A sum of squares for the cluster model in a field on a star with three arms

Each site has a spin ½ with Pauli matrices X, Y, Z, and a string is a product of these. Enclose the lowest eigenvalue E₀ of
  (a) H = −3X₁Z₂Z₃Z₄ − 3Z₁X₂ − 3Z₁X₃ − 3Z₁X₄ − 2Y₁ − 2Y₂ − 2Y₃ − 2Y₄
  (b) H = −X₁Z₂Z₃Z₄ − Z₁X₂ − Z₁X₃ − Z₁X₄ − 2Y₁ − 2Y₂ − 2Y₃ − 2Y₄

Bounds are rounded outwards (lower ones down, upper ones up). Unless stated otherwise, percentages come from the rounded numbers as printed.

(a) Giving each term its own lowest eigenvalue, E₀ ≥ −20. The aim is to write the energy as a constant plus squares A†A, whose means cannot be negative. H is unchanged by the site permutations (2 3 4) and (2 3). Average the ground state over the group that these generate, and write ≃ between operators that then have equal means. Then H ≃ −3X₁Z₂Z₃Z₄ − 9Z₁X₂ − 2Y₁ − 6Y₂. In A†A, two strings with real coefficients leave a cross term only if they commute, and a relative factor i reverses that. Take
  A₁ = 6 − 4X₁Z₂Z₃Z₄ − 2Y₂ − 2Y₃ − 2Y₄ − iZ₁Z₄ − Y₁Z₂Y₃Z₄
    A₁†A₁ = 66 − 48X₁Z₂Z₃Z₄ − 24Y₂ − 24Y₃ − 24Y₄ − 12Y₁Z₂Y₃Z₄ + 8Y₁Z₂Z₃ + 8Z₁X₃ + 8Y₂Y₃ + 8Y₂Y₄ + 8Y₃Y₄ + 4Y₁Z₂Z₄ − 4Z₁X₄ − 2X₁Z₂Y₃ ≃ 66 − 48X₁Z₂Z₃Z₄ − 72Y₂ − 12Y₁Y₂Z₃Z₄ + 12Y₁Z₂Z₃ + 4Z₁X₂ + 24Y₂Y₃ − 2X₁Y₂Z₃
  A₂ = 6 − 6Z₁X₄ − 3Y₄ − 2iX₁X₄ + Y₁Z₂Z₃Y₄
    A₂†A₂ = 86 − 72Z₁X₄ − 36Y₄ + 12Y₁Z₂Z₃Y₄ − 24Y₁ − 12X₁Z₂Z₃Z₄ + 12X₁Z₄ − 6Y₁Z₂Z₃ ≃ 86 − 72Z₁X₂ − 36Y₂ + 12Y₁Y₂Z₃Z₄ − 24Y₁ − 12X₁Z₂Z₃Z₄ + 12X₁Z₂ − 6Y₁Z₂Z₃
  A₃ = 2Z₄ + iZ₁Y₂ − 2iZ₁Y₄ − X₁Z₃Z₄
    A₃†A₃ = 10 − 8Z₁X₄ − 4X₁Z₃ − 4Y₂Y₄ − 2Y₁Y₂Z₃Z₄ ≃ 10 − 8Z₁X₂ − 4X₁Z₂ − 4Y₂Y₃ − 2Y₁Y₂Z₃Z₄
Let W = A₁†A₁ + 2A₂†A₂ + 6A₃†A₃, and compare it with the energy term by term:
operator | coefficient in W | in 24H
X₁Z₂Z₃Z₄ | −48 + 2·(−12) = −72 | −72
Z₁X₂ | 4 + 2·(−72) + 6·(−8) = −188 | −216
Y₁ | 2·(−24) = −48 | −48
Y₂ | −72 + 2·(−36) = −144 | −144
Y₁Y₂Z₃Z₄ | −12 + 2·12 + 6·(−2) = 0 | 0
Y₁Z₂Z₃ | 12 + 2·(−6) = 0 | 0
Y₂Y₃ | 24 + 6·(−4) = 0 | 0
X₁Y₂Z₃ | −2 | 0
X₁Z₂ | 2·12 + 6·(−4) = 0 | 0
1 | 66 + 2·86 + 6·10 = 298 | 0
So 24H ≃ W − 298 − 28Z₁X₂ + 2X₁Y₂Z₃. As ⟨W⟩ ≥ 0 and no string's mean exceeds 1 in size, E₀ ≥ (−298 − 28 − 2)/24 = −41/3 ≥ −13.6667.

For an upper bound, start from the state with Z₁X₂ = Z₁X₃ = Z₁X₄ = X₁Z₂Z₃Z₄ = 1. With c = cos θ and s = sin θ, U = exp(iθG/2) has U†PU = cP + i·sPG if P anticommutes with G. Apply U in turn for
  G = Z₁Z₃, c₁ = 24/25, s₁ = −7/25
  G = Z₁Z₄, c₂ = 24/25, s₂ = −7/25
  G = Z₁Z₂, c₃ = 24/25, s₃ = −7/25
Only products of the fixed strings have nonzero means in the starting state, so ⟨X₁Z₂Z₃Z₄⟩ = c₁c₂c₃ = 13824/15625, ⟨Z₁X₂⟩ = c₃ = 24/25, ⟨Z₁X₃⟩ = c₁ = 24/25, ⟨Z₁X₄⟩ = c₂ = 24/25, ⟨Y₁⟩ = s₁s₂s₃ = −343/15625, ⟨Y₂⟩ = −s₃ = 7/25, ⟨Y₃⟩ = −s₁ = 7/25, ⟨Y₄⟩ = −s₂ = 7/25. This gives ⟨H⟩ = −3·(13824/15625) − 3·(24/25) − 3·(24/25) − 3·(24/25) − 2·(−343/15625) − 2·(7/25) − 2·(7/25) − 2·(7/25) ≤ −12.9303.

Hence −13.6667 ≤ E₀ ≤ −12.9303, a gap of 5.7% of the trial energy's depth below the spectrum's mean (at 0). Numerically (uncertified) E₀ ≈ −13.0820, so the lower bound has 79% of the slack. Of the unrounded lower bound's slack in the ground state, in shares rounded to add up, the squares in turn hold 13%, 32%, 34%, and the leftover terms 21%.

(b) Term by term, E₀ ≥ −12. Average as before. Then H ≃ −X₁Z₂Z₃Z₄ − 3Z₁X₂ − 2Y₁ − 6Y₂. Take
  A₁ = 8 − X₁Z₂Z₃Z₄ − 3Z₁X₃ − Z₁X₄ − 3Y₁ − 5Y₃
    A₁² = 109 − 16X₁Z₂Z₃Z₄ − 48Z₁X₃ − 16Z₁X₄ − 48Y₁ − 80Y₃ + 6Y₁Z₂Y₃Z₄ + 2Y₁Z₂Z₃Y₄ + 6X₃X₄ + 10Z₁Y₃X₄ + 30Y₁Y₃ ≃ 109 − 16X₁Z₂Z₃Z₄ − 64Z₁X₂ − 48Y₁ − 80Y₂ + 8Y₁Y₂Z₃Z₄ + 6X₂X₃ + 10Z₁Y₂X₃ + 30Y₁Y₂
  A₂ = 3X₁X₃ + 3Z₁Z₃ + 2iX₃X₄ + 3X₁Z₂X₃Z₄ + 3Z₁Z₂Z₃Z₄ − 2iY₁Z₂Z₃Y₄
    A₂†A₂ = 44 − 36Y₁Y₃ + 36Z₂Z₄ − 44Y₁Z₂Y₃Z₄ − 24Z₁Y₃X₄ − 24X₁Z₂Y₄ ≃ 44 − 36Y₁Y₂ + 36Z₂Z₃ − 44Y₁Y₂Z₃Z₄ − 24Z₁Y₂X₃ − 24X₁Y₂Z₃
  A₃ = X₁ − Z₃ + 9Z₄ − iX₃ + 8iX₄ − iZ₁Y₃ − iZ₁Y₄ − X₁Z₂Z₃ − X₁Z₃Z₄
    A₃†A₃ = 152 − 20X₁Z₃ + 20X₁Z₄ − 2Y₁Y₃ − 2Y₁Y₄ − 2Z₂Z₃ − 20Z₃Z₄ − 2Y₃ + 2Z₁X₃ + 2X₁Z₂ − 144Y₄ − 18Z₁X₄ − 18X₁Z₂Z₃Z₄ − 16X₃X₄ + 2Z₁X₃Y₄ − 2X₁Z₂Y₃ − 2X₁Y₃Z₄ − 16Z₁Y₃X₄ + 16X₁Z₃Y₄ + 2Y₃Y₄ + 2Y₁Z₂Z₃Y₄ + 2Z₂Z₄ ≃ 152 + 2X₁Z₂ − 4Y₁Y₂ − 20Z₂Z₃ − 146Y₂ − 16Z₁X₂ − 18X₁Z₂Z₃Z₄ − 16X₂X₃ − 14Z₁Y₂X₃ + 12X₁Y₂Z₃ + 2Y₂Y₃ + 2Y₁Y₂Z₃Z₄
Let W = 5A₁² + A₂†A₂ + 2A₃†A₃:
operator | in W | in 120H
X₁Z₂Z₃Z₄ | 5·(−16) + 2·(−18) = −116 | −120
Z₁X₂ | 5·(−64) + 2·(−16) = −352 | −360
Y₁ | 5·(−48) = −240 | −240
Y₂ | 5·(−80) + 2·(−146) = −692 | −720
Y₁Y₂Z₃Z₄ | 5·8 − 44 + 2·2 = 0 | 0
X₂X₃ | 5·6 + 2·(−16) = −2 | 0
Z₁Y₂X₃ | 5·10 − 24 + 2·(−14) = −2 | 0
Y₁Y₂ | 5·30 − 36 + 2·(−4) = 106 | 0
Z₂Z₃ | 36 + 2·(−20) = −4 | 0
X₁Y₂Z₃ | −24 + 2·12 = 0 | 0
X₁Z₂ | 2·2 = 4 | 0
Y₂Y₃ | 2·2 = 4 | 0
1 | 5·109 + 44 + 2·152 = 893 | 0
So 120H ≃ W − 893 − 4X₁Z₂Z₃Z₄ − 8Z₁X₂ − 28Y₂ + 2X₂X₃ + 2Z₁Y₂X₃ − 106Y₁Y₂ + 4Z₂Z₃ − 4X₁Z₂ − 4Y₂Y₃. Thus E₀ ≥ (−893 − 4 − 8 − 28 − 2 − 2 − 106 − 4 − 4 − 4)/120 = −211/24 ≥ −8.7917.

For an upper bound, start from the state with Y₁ = Y₂ = Y₃ = Y₄ = 1. Apply U in turn for
  G = Z₁Z₃, c₁ = 24/25, s₁ = 7/25
  G = Z₁Z₄, c₂ = 24/25, s₂ = 7/25
  G = Z₁Z₂, c₃ = 24/25, s₃ = 7/25
Then ⟨X₁Z₂Z₃Z₄⟩ = −s₁s₂s₃ = −343/15625, ⟨Z₁X₂⟩ = s₃ = 7/25, ⟨Z₁X₃⟩ = s₁ = 7/25, ⟨Z₁X₄⟩ = s₂ = 7/25, ⟨Y₁⟩ = c₁c₂c₃ = 13824/15625, ⟨Y₂⟩ = c₃ = 24/25, ⟨Y₃⟩ = c₁ = 24/25, ⟨Y₄⟩ = c₂ = 24/25. This gives ⟨H⟩ = 343/15625 − 7/25 − 7/25 − 7/25 − 2·(13824/15625) − 2·(24/25) − 2·(24/25) − 2·(24/25) ≤ −8.3475.

Hence −8.7917 ≤ E₀ ≤ −8.3475, a gap of 5.3% of the trial energy's depth below the spectrum's mean (at 0). Numerically E₀ ≈ −8.4185, so the lower bound has 84% of the slack. The squares hold 23%, 3%, 11%, and the leftover terms 63%.